The vertical singlet–triplet gap of AsBr, by partitioning

AsBr has a bond of 2.32 Å, with z pointing from As to Br. Ĥ is the Coulomb Hamiltonian of 12 electrons (56 more are frozen) in 8 orbitals: 13σ² 14σ² 15σ² 7π⁴ 8π² of Hartree–Fock (ROHF) in cc-pVTZ, and the virtual combination closest to the STO-3G space. Its rounded integrals define a finite-basis problem, not the continuum one. Energies are in mEh, with totals counted from E(ROHF) = −4806.726 Eh. The spin-averaged Fock levels are 13σ −1019 (88% on Br), 14σ −725 (79% on As), 15σ −453 (57% on Br), 7π −439 (96% on Br), 8π −164 (96% on As) and 16σ 172 (66% on As). Percentages are uncertified weights of orbitals on atoms and, below, of vectors in excitations i → a of the ROHF determinant (only the largest are listed). The active orbitals are then relaxed to minimize the mean energy of the two states below (CASSCF), and keep their names.

Bound G = E(triplet) − E(singlet) between the lowest states of each spin in these orbitals (labels in C₂v), from growing sets of perturbatively selected configurations. Bounds are rounded outwards. Widths are taken from the printed bounds; other table entries, intermediate steps and diagnostics use unrounded values.

As an exception, the bounds on G come from the printed bounds on the two energies. The Ritz bound U is rounded up.

Each set starts from the heaviest configuration in its spin's lowest state, as found by an untimed diagonalization. The kept configurations give a Ritz bound U, with residual r. Replacing Ĥ's block among the others by anything smaller gives a lower bound, as a small Schur complement. Two choices are a flat floor q, and a scaled diagonal U + κ(D − U), with D each configuration's mean energy. The best q and κ are found from that whole block, and proved by Cholesky factorizations. For small r, the scaled bound is usually about U − e₂/κ, where e₂ = Σr²/(D − U) is the second-order correction.

The singlet (104 ¹A₁ states) starts from another filling of 8π². Left outside is a state that is 93% other fillings of 8π², too low for a useful κ. With a residual norm of 164.45 and q = 29, the flat bound is 46.32 − √(17.32² + 164.45²) ≈ −119.1.
kept | ms | U | ‖r‖ | q | flat bound | e₂ | κ | scaled bound | state that limits κ
1 | 3 | 63.7 | 164 | 29 | −119.1 | – | – | – | 93% other fillings of 8π²
3 | 4 | 35.6 | 116 | 187 | −50.6 | 15.8 | 0.45 | −2.0 | 66% 7π → 8π
8 | 3 | 26.9 | 83.9 | 230 | −21.7 | 8.19 | 0.52 | 8.6 | 40% 7π² → 8π²
15 | 3 | 21.4 | 64.2 | 411 | 10.5 | 3.48 | 0.53 | 14.6 | 44% 15σ 7π² → 8π² 16σ
27 | 4 | 19.3 | 38.7 | 413 | 14.4 | 1.31 | 0.65 | 17.0 | 43% 15σ 7π² → 8π² 16σ
47 | 5 | 18.01 | 11.9 | 422 | 17.59 | 0.0960 | 0.69 | 17.85 | 44% 15σ² → 8π²
With 27 kept, the scaled bound is 0.90 under the uncertified 17.902, and the flat one 3.5. Plain U − e₂ is no bound: with 3 kept it gives 19.8, above that 17.902.

The triplet (96 ³A₂ states) starts from ROHF's occupations. Its largest second-order terms are 10.7 (15σ² → 16σ²), 5.76 (15σ 7π → 8π 16σ) and 2.86 (14σ² → 16σ²). With a residual norm of 139.44 and q = 171, the flat bound is 86.55 − √(84.45² + 139.44²) ≈ −76.5.
kept | ms | U | ‖r‖ | q | flat bound | e₂ | κ | scaled bound | state that limits κ
1 | 4 | 2.2 | 139 | 171 | −76.5 | 24.0 | 0.52 | −39.6 | 61% 7π → 8π
5 | 3 | −10.2 | 91.7 | 174 | −50.1 | 9.64 | 0.54 | −28.0 | 56% 7π → 8π
8 | 3 | −12.1 | 85.7 | 217 | −43.3 | 8.04 | 0.55 | −27.7 | 44% 7π² → 8π²
14 | 3 | −14.3 | 77.9 | 220 | −40.6 | 5.55 | 0.56 | −25.3 | 44% 7π² → 8π²
26 | 3 | −18.8 | 35.3 | 470 | −21.6 | 1.19 | 0.56 | −21.1 | 43% 7π² → 8π²
43 | 4 | −19.64 | 23.4 | 471 | −21.15 | 0.442 | 0.66 | −20.44 | 42% 14σ 7π² → 8π² 16σ
With 26 kept, the scaled bound is 1.1 under the uncertified −20.048, and the flat one 1.6. Plain U − e₂ is no bound: with 5 kept it gives −19.84, above that −20.048. Ignoring the signs outside the kept 26, as Gershgorin's discs do, would cut κ from 0.56 to 0.14.

Factorizations show that no other symmetry of either spin in this space falls below its bound. Row by row, with the better lower bound, G lies in [−103.3, 121.3], [−63.6, −8.2], [−54.6, −20.7], [−46.7, −28.9], [−40.4, −35.8] and [−38.45, −37.49]. The last is [−1.047, −1.020] eV, with a width of 2.5% of the uncertified |G| = 37.95 mEh. In this space the triplet is lower, as row 2 is the first to show.

Varying As–Br, with new orbitals and about 45% kept:
As–Br | singlet | energy | triplet | energy | G
2.00 Å | ¹A₁, 97% other fillings of 8π² | [60.60, 60.71] | ³A₂, 98% ROHF's occupations | [26.26, 26.57] | [−34.45, −34.03]
2.32 Å | ¹A₁, 95% other fillings of 8π² | [17.85, 18.01] | ³A₂, 97% ROHF's occupations | [−20.44, −19.64] | [−38.45, −37.49]
2.70 Å | ¹A₁, 93% other fillings of 8π² | [37.720, 37.765] | ³A₂, 93% ROHF's occupations | [−4.09, −3.88] | [−41.855, −41.600]
3.10 Å | ¹A₁, 87% other fillings of 8π² | [70.97, 71.09] | ³A₂, 83% ROHF's occupations | [24.544, 24.589] | [−46.546, −46.381]
3.70 Å | ¹A₁, 66% other fillings of 8π² | [102.60, 102.87] | ³A₂, 50% ROHF's occupations | [46.217, 46.239] | [−56.653, −56.361]

So G falls at each step from 2.00 Å to 3.70 Å.